Ground-state bootstrap of a chain of quartic oscillators

On the whole of ℝ⁴, with ħ = 1, H = ½(p_x² + p_y² + p_z² + p_w²) + V and
  V = (x² + y² + z² + w²) + 0.25(x⁴ + y⁴ + z⁴ + w⁴) + [(x − y)² + (y − z)² + (z − w)²] − 0.25x².
Bound the ground energy E₀ on both sides.

Bounds, including derived ones, are rounded outwards (lower ones down, upper ones up). Widths, growth factors and percentages come from the printed numbers, and keep two significant digits.

Expanded, V = 0.25x⁴ + 0.25y⁴ + 0.25z⁴ + 0.25w⁴ + 1.75x² − 2xy + 3y² − 2yz + 3z² − 2zw + 2w². The ground state is invariant under (x, y, z, w) → (−x, −y, −z, −w). The partial derivatives of V are
  V_x = x³ + 3.5x − 2y
  V_y = y³ − 2x + 6y − 2z
  V_z = z³ − 2y + 6z − 2w
  V_w = w³ − 2z + 4w
Stationarity, ⟨[H, O]⟩ = 0, gives
  O = xp_x: ⟨p_x²⟩ = ⟨x⁴⟩ + 3.5⟨x²⟩ − 2⟨xy⟩
  O = yp_y: ⟨p_y²⟩ = ⟨y⁴⟩ − 2⟨xy⟩ + 6⟨y²⟩ − 2⟨yz⟩
  O = zp_z: ⟨p_z²⟩ = ⟨z⁴⟩ − 2⟨yz⟩ + 6⟨z²⟩ − 2⟨zw⟩
  O = wp_w: ⟨p_w²⟩ = ⟨w⁴⟩ − 2⟨zw⟩ + 4⟨w²⟩
  O = xp_y − yp_x: −⟨x³y⟩ + ⟨xy³⟩ − 2⟨x²⟩ + 2.5⟨xy⟩ − 2⟨xz⟩ + 2⟨y²⟩ = 0
  O = xp_z − zp_x: −⟨x³z⟩ + ⟨xz³⟩ − 2⟨xy⟩ + 2.5⟨xz⟩ − 2⟨xw⟩ + 2⟨yz⟩ = 0
So E₀ = ⟨ε⟩, with ε = 0.75x⁴ + 0.75y⁴ + 0.75z⁴ + 0.75w⁴ + 3.5x² − 4xy + 6y² − 4yz + 6z² − 4zw + 4w².

Every state has ⟨O†O⟩ ≥ 0, and the ground state also has ⟨O†[H, O]⟩ ≥ 0, as O cannot lower its energy. For O = ∂_x + W, with a polynomial W, these are ⟨P⟩ ≥ 0 and ⟨N⟩ ≥ 0, where
  P = xV_x + W² − W_x, N = ½V_xx − 2WV_x + 0.5|∇W|², and likewise in the other variables.

From below:
  O = ∂_x + 1.9x − 0.47y − 0.05z − 0.01w: P₁ = x⁴ + 7.11x² − 3.786xy − 0.19xz − 0.038xw + 0.2209y² + 0.047yz + 0.0094yw + 0.0025z² + 0.001zw + 0.0001w² − 1.9
  O = ∂_y − 0.47x + 2.4y − 0.42z − 0.04w: P₂ = y⁴ + 0.2209x² − 4.256xy + 0.3948xz + 0.0376xw + 11.76y² − 4.016yz − 0.192yw + 0.1764z² + 0.0336zw + 0.0016w² − 2.4
  O = ∂_z − 0.05x − 0.42y + 2.4z − 0.46w: P₃ = z⁴ + 0.0025x² + 0.042xy − 0.24xz + 0.046xw + 0.1764y² − 4.016yz + 0.3864yw + 11.76z² − 4.208zw + 0.2116w² − 2.4
  O = ∂_w − 0.01x − 0.04y − 0.46z + 2w: P₄ = w⁴ + 0.0001x² + 0.0008xy + 0.0092xz − 0.04xw + 0.0016y² + 0.0368yz − 0.16yw + 0.2116z² − 3.84zw + 8w² − 2
  ε − 0.5P₁ − 0.5P₂ − 0.5P₃ − 0.5P₄ = 0.25x⁴ + 0.25y⁴ + 0.25z⁴ + 0.25w⁴ − 0.16675x² − 0.0004xy + 0.013xz − 0.0028xw − 0.07945y² − 0.0259yz − 0.0219yw − 0.07525z² + 0.0067zw − 0.10665w² + 4.35
This is 4.285 plus a sum of squares, whose exact Gram matrix has size 11.
Hence E₀ ≥ 4.285.

From above:
  O = ∂_x + 2.12x − 0.065y + 0.089z + 0.06w: N₅ = −4.24x⁴ + 0.13x³y − 0.178x³z − 0.12x³w − 13.34x² + 8.935xy − 0.623xz − 0.42xw − 0.26y² + 0.356yz + 0.24yw + 4.005073
  O = ∂_y − 0.065x + 2.61y − 0.042z + 0.089w: N₆ = 0.13xy³ − 5.22y⁴ + 0.084y³z − 0.178y³w − 0.26x² + 11.22xy − 0.428xz + 0.356xw − 29.82y² + 10.944yz − 1.068yw − 0.168z² + 0.356zw + 6.413005
  O = ∂_z + 0.089x − 0.042y + 2.61z − 0.04w: N₇ = −0.178xz³ + 0.084yz³ − 5.22z⁴ + 0.08z³w + 0.356xy − 1.068xz + 0.356xw − 0.168y² + 10.944yz − 0.328yw − 29.82z² + 10.92zw − 0.16w² + 6.4116925
  O = ∂_w + 0.06x + 0.089y − 0.04z + 2.22w: N₈ = −0.12xw³ − 0.178yw³ + 0.08zw³ − 4.44w⁴ + 0.24xz − 0.48xw + 0.356yz − 0.712yw − 0.16z² + 9.2zw − 16.26w² + 4.4707605
  −ε − 0.27N₅ − 0.21N₆ − 0.21N₇ − 0.26N₈ = 0.3948x⁴ − 0.0351x³y + 0.04806x³z + 0.0324x³w − 0.0273xy³ + 0.03738xz³ + 0.0312xw³ + 0.3462y⁴ − 0.01764y³z + 0.03738y³w − 0.01764yz³ + 0.04628yw³ + 0.3462z⁴ − 0.0168z³w − 0.0208zw³ + 0.4044w⁴ + 0.1564x² − 0.84341xy + 0.41997xz + 0.08868xw + 0.36768y² − 0.78516yz + 0.41348yw + 0.33908z² − 0.75996zw + 0.2612w² − 4.936953915
This is −5.09 plus a sum of squares, whose exact Gram blocks have sizes 11 and 4.
Hence E₀ ≤ 5.09.

Give weight 1 to x, y, z and w and weight 2 to each momentum. Both conditions, for all O up to a total weight, and stationarity, for products of two such O, form a semidefinite program in the moments. Its least and greatest ⟨H⟩ bound E₀, and its duals are checked exactly. The width between the bounds is relative to the zero-point energy, E₀ − min V ≈ 4.42.

constraints | free moments | lower | upper | width | seconds
⟨V⟩ with position moments only | 45 | −0.0001 | none | — | 0.04
weight 2, without ⟨O†[H, O]⟩ ≥ 0 | 39 | 4.30 | none | — | 0.07
weight 2 (19 operators) | 39 | 4.30 | 4.56 | 0.059 | 0.1
weight 3 (55 operators) | 143 | 4.415652 | 4.4186 | 6.7×10⁻⁴ | 3

Trial states give E₀ ≤ 4.535 (Hartree product) and E₀ ≤ 4.415744 (15 oscillator states a variable). The bootstrap's upper bound passes the first at weight 3.

With constraints left out at weight 3, each bound's distance from the opposite end of the best interval, [4.415652, 4.415744], grows by the factor in brackets:

restriction | lower | upper
no O above weight 2 mixes variables | 4.41527 (×5.2) | 4.4195 (×1.3)
⟨O†O⟩ only without momenta | 3.12 (×14000) | 4.516 (×34)
⟨O†O⟩ only to weight 2 | 4.30 (×1300) | 4.56 (×49)
no O of weight 3 acts on z | 4.392 (×260) | 4.443 (×9.3)
no O of weight 3 acts on w | 4.384 (×350) | 4.454 (×13)

The same constraints bound other means. The further columns are uncertified.

mean of | certified at weight 3 | a loose optimum at weight 2, without ⟨O†[H, O]⟩ ≥ 0 | Hartree product state
x² | [0.2585, 0.2597] | 0.28 | 0.24
y² | [0.21438, 0.21482] | 0.23 | 0.19
z² | [0.21341, 0.21381] | 0.22 | 0.19
w² | [0.24389, 0.24462] | 0.26 | 0.23
xy | [0.04811, 0.04862] | 0.058 | 0 within 10⁻⁴
zw | [0.04423, 0.04462] | 0.052 | 0 within 10⁻⁴
yw | [0.01165, 0.01202] | 0.015 | 0 within 10⁻⁴
x⁴ | [0.1957, 0.2007] | 0.078 | 0.17
p_x² | [1.0073, 1.0095] | 0.94 | 1.03

O = x + 0.84y + 0.74z + 0.68w − 0.03x³ has zero mean, ⟨O[H, O]⟩ ≤ 1.3354 and ⟨O²⟩ ≥ 0.8357, so E₁ − E₀ ≤ 1.598 (diagonalization gives 1.590). A Gaussian with variances 0.24, 0.19, 0.19 and 0.23 gives E₀ ≤ 4.538, above the best upper bound by 2.8% of the zero-point energy. The harmonic approximation min V + ½Σω, with min V ≈ 0 and ω ≈ 1.36, 1.72, 2.43, 2.97, gives 4.24, which is provably too low.